Slowest relaxation of a stirred mixture of 3 species

N particles react by
A + B ⇌ 2C, k = 2 forward, 4 back
A + C ⇌ B + C, k = 4 forward, 2 back
2B ⇌ B + C, k = 1 forward, 2 back
2B ⇌ 2C, k = 1 forward, 4 back
at rates k·nn′/N, or k·n(n − 1)/N for like reactants. Bound the master equation's least nonzero decay rate Δ, over all compositions, as N → ∞.

All bounds are rounded outwards (lower ones down, upper ones up). The percentage width comes from the printed bounds.

Write dp/dt = −Hp/N. Detailed balance holds at A:B:C = 1:2:1, so H is similar to a sum of positive terms hᵢⱼ, one for each pair of particles. Two particles: H = [[2,0,0,0,−8], [0,4,0,−2,0], [0,0,4,−2,−8], [0,−4,−2,4,0], [−2,0,−2,0,16]] on AB,AC,BB,BC,CC; and H = 0 on any other pair. So a pair term has norm at most 18.147.

Upper bounds. The fractions obey a′ = −2ab − 4ac + 2bc + 4c², b′ = −2ab + 4ac − 3b² + 12c², c′ = 4ab + 3b² − 2bc − 16c². Near an equilibrium, linear observables are eigenfunctions up to an error of order 1/√N, so each nonzero eigenvalue x of the linearized dynamics is at least Δ. Among the species present, its matrix is minus the Jacobian. For absent species it is instead minus the rate matrix of one such particle in that background, which counts as lost when a reaction leaves two of them. For example, by composition A:B:C,
1:0:0 has [[0,0,0], [0,2,0], [0,0,4]], x(x − 2)(x − 4) = 0, so Δ ≤ 2.
1:2:1 has [[4,0,−4], [0,7,−14], [−4,−7,18]]/2, x(2x² − 29x + 56) = 0, so Δ ≤ (29 − √393)/4 ≤ 2.294.

Lower bounds. H² sums products of pair terms that coincide (≥ 0), share one particle (T) or are disjoint (R ≥ 0). If T + tR ≥ κH for n particles and some fixed t, averaging over the n-subsets of N particles gives T + tR(n − 3)/(N − 3) ≥ κH(N − 2)/(n − 2). For large N the left side is at most H², so Δ ≥ κ/(n − 2). For n = 3, κ is the least generalized eigenvalue away from the zero mode. On the class of connected states on which H acts:
AAB,AAC,ABB,ABC,ACC,BBB,BBC,BCC,CCC: H = [[4,0,0,0,−8,0,0,0,0], [0,8,0,−2,0,0,0,0,0], [0,0,8,−2,−8,0,0,−8,0], [0,−8,−2,10,0,0,−4,0,−24], [−4,0,−2,0,24,0,0,−4,0], [0,0,0,0,0,12,−4,−8,0], [0,0,0,−4,0,−6,12,−4,−24], [0,0,−4,0,−8,−6,−2,24,0], [0,0,0,−2,0,0,−2,0,48]], T = [[8,0,0,0,−80,0,0,32,0], [0,32,0,−20,0,0,8,0,48], [0,0,40,−20,−32,0,24,−80,48], [0,−80,−20,112,0,12,−24,32,−864], [−40,0,−8,0,320,24,4,−144,0], [0,0,0,8,64,108,−48,−112,96], [0,32,24,−24,16,−72,148,−80,−864], [32,0,−40,16,−288,−84,−40,352,0], [0,16,4,−72,0,12,−72,0,1536]], κ = −1.327
That proves nothing.

Lower bounds on Δ as n grows. Knabe's version uses only the n-particle gap ε and the pair term's norm, and the other columns are κ/(n − 2):
n | largest matrix | gap ε of H ≥ | Knabe (ε − 18.147)/(n − 2) | t = 0 | t = 1 | t = 100 | seconds
3 | 9 | 2.419 | none | fails (≈ −1.3) | fails (≈ −1.3) | fails (≈ −1.3) | 0.01
4 | 14 | 3.969 | none | fails (≈ −0.81) | fails (≈ −0.59) | 0.605 | 0.01
5 | 20 | 5.63 | none | fails (≈ −0.49) | fails (≈ −0.12) | 1.30 | 0.01
7 | 35 | 9.32 | none | fails (≈ −0.090) | 0.474 | 1.86 | 0.02
10 | 65 | 15.39 | none | 0.259 | 0.952 | 1.974 | 0.04
15 | 135 | 25.45 | 0.561 | 0.565 | 1.30 | 1.986 | 0.09
25 | 350 | 45.42 | 1.18 | 0.751 | 1.58 | 1.9926 | 0.6

So 1.9926 ≤ Δ ≤ 2, a width of 0.37% of the upper bound. A worst state (uncertified) at n = 25, t = 100 has mean composition 96:4:≈0%, against 100:0:0% for the best equilibrium above.